Band bottom of a centred rectangular array of quantum dots with plane group c2mm

A particle in the infinite continuum has H = −∇²/(4π²) + V. The cell is spanned by perpendicular vectors of lengths 1 and 1.5, with the extra translation (1/2, 1/2). With centres in fractional coordinates, V = −12 in discs of radius 0.09 centred at (1/4, 0.15), (1/4, 0.35), (1/4, 0.65) and (1/4, 0.85); V = −12 in a disc of radius 0.06 centred at (0, 0); and V = 0 elsewhere. Bound its least energy E₀.

Bounds are rounded outwards (lower ones down, upper ones up), and each term in a sum's upper bound is rounded up. Percentage widths come from the printed numbers.

The discs fill f = 8×π×0.09²/1.5 ≈ 0.13572 and 2×π×0.06²/1.5 ≈ 0.01508 of the cell. So ⟨V⟩ ≈ −1.8096, its variance is σ² ≈ 18.44, and −12 ≤ E₀ ≤ −1.80. Wave vectors are listed in the reciprocal basis, so exp(2πi G·r) is periodic for integers G = (h, j) with h + j even, and |G|² = h² + (4/9)j². The ground state is periodic, and every wave but the constant has kinetic energy t = |G|² ≥ 13/9. Temple's bound fails, since 13/9 − 12 doesn't exceed ⟨V⟩. Capping all those t at 13/9 lowers H to 13/9 + V minus 13/9 times the projector on the constant. So E is a lower bound if 13/9 + V − E is positive, with harmonic mean at least 13/9. At E = −10.8 that mean is 1/(0.13572/(13/9 − 1.2) + 0.01508/(13/9 − 1.2) + 0.8492/(13/9 + 10.8)) ≈ 1.457.

The Fourier coefficients are V(G) = Σ V f F S, where F = 2J₁(x)/x at x = 2π|G| × radius, and S is the mean of exp(−2πi G·r) over the centres. Let w sum |V(G)|² over a set of equivalent G, so that by Parseval the w total σ². Off the constant, H ≥ t − 12, so by the Schur complement any E below −95/9 with Σ w/(t − 12 − E) ≤ ⟨V⟩ − E is a lower bound. Try E = −10.58, with F and w calculated from unrounded values:

G | count | t | x | F | S | w | w/(t − 1.42) ≤
(1, 1) | 4 | 13/9 | 0.68, 0.45 | 0.943, 0.975 | 0, 1 | 0.1244 | 5.090
(0, 2) | 2 | 16/9 | 0.75, 0.50 | 0.931, 0.969 | −0.309, 1 | 0.172 | 0.481
(2, 0) | 2 | 4 | 1.13, 0.75 | 0.848, 0.931 | −1, 1 | 2.944 | 1.142
(1, 3) | 4 | 5 | 1.26, 0.84 | 0.813, 0.914 | 0, 1 | 0.109 | 0.031
(2, 2) | 4 | 52/9 | 1.36, 0.91 | 0.786, 0.901 | 0.309, 1 | 1.248 | 0.287
(0, 4) | 2 | 64/9 | 1.51, 1.01 | 0.741, 0.879 | −0.809, 1 | 1.338 | 0.236
(3, 1) | 4 | 85/9 | 1.74, 1.16 | 0.667, 0.841 | 0, 1 | 0.0927 | 0.012
(2, 4) | 4 | 100/9 | 1.88, 1.26 | 0.617, 0.815 | 0.809, 1 | 3.689 | 0.381

The remaining 8.723, or 47% of σ², has t ≥ 109/9 and adds at most 0.816. The total, 8.476, is under ⟨V⟩ − E ≥ 8.770, so E₀ ≥ −10.58, which beats −10.8.

Now keep all waves below t = Λ, and write [g] for a function's matrix in them. Schur's bound subtracts ([V²] − [V]²)/(Λ − 12 − E) from [V]. Capping the kinetic energy at Λ replaces [V] by [1/(Λ + V − E)]⁻¹ − Λ + E, since a positive g is at least [1/g]⁻¹. Either way, E is a lower bound if t plus that matrix has no eigenvalue below E.

waves | Λ | Ritz (upper) | Schur | capped | width/(⟨V⟩ − E₀) | time
1 | 13/9 | −1.80 | −12.32 | −10.80 | 275% | 4 ms
7 | 4 | −2.43 | −11.48 | −8.96 | 199% | 5 ms
23 | 100/9 | −3.44 | −8.00 | −6.28 | 87% | 6 ms
69 | 277/9 | −4.95 | −5.43 | −5.30 | 11% | 13 ms
201 | 85 | −5.058 | −5.142 | −5.135 | 2.4% | 53 ms
597 | 256 | −5.083 | −5.097 | −5.097 | 0.43% | 0.7 s

So −5.097 ≤ E₀ ≤ −5.083. The table's percentages take ⟨V⟩ − E₀ as 3.2734. From 69 waves on, the width falls about as Λ^−1.5. The Ritz state has kinetic energy 3.3, and 69% and 0.14% of its weight in the two sets of discs, which fill 14% and 1.5%.

Second-order perturbation theory has Σw/t ≈ 0.086 + 0.097 + 0.736 + 0.022 + 0.216 + 0.188 + 0.010 + 0.332, plus at most 0.721. Its energy, in [−4.22, −3.49], is provably too high.

At other strengths:

V scaled by | ⟨V⟩ | capped, one wave | E₀ from 201 waves
−1 | 1.81 | 0.19 | [0.791, 0.802]
0.25 | −0.45 | −1.90 | [−0.607, −0.603]
1 | −1.81 | −10.80 | [−5.135, −5.058]
4 | −7.24 | −46.78 | [−37.10, −36.49]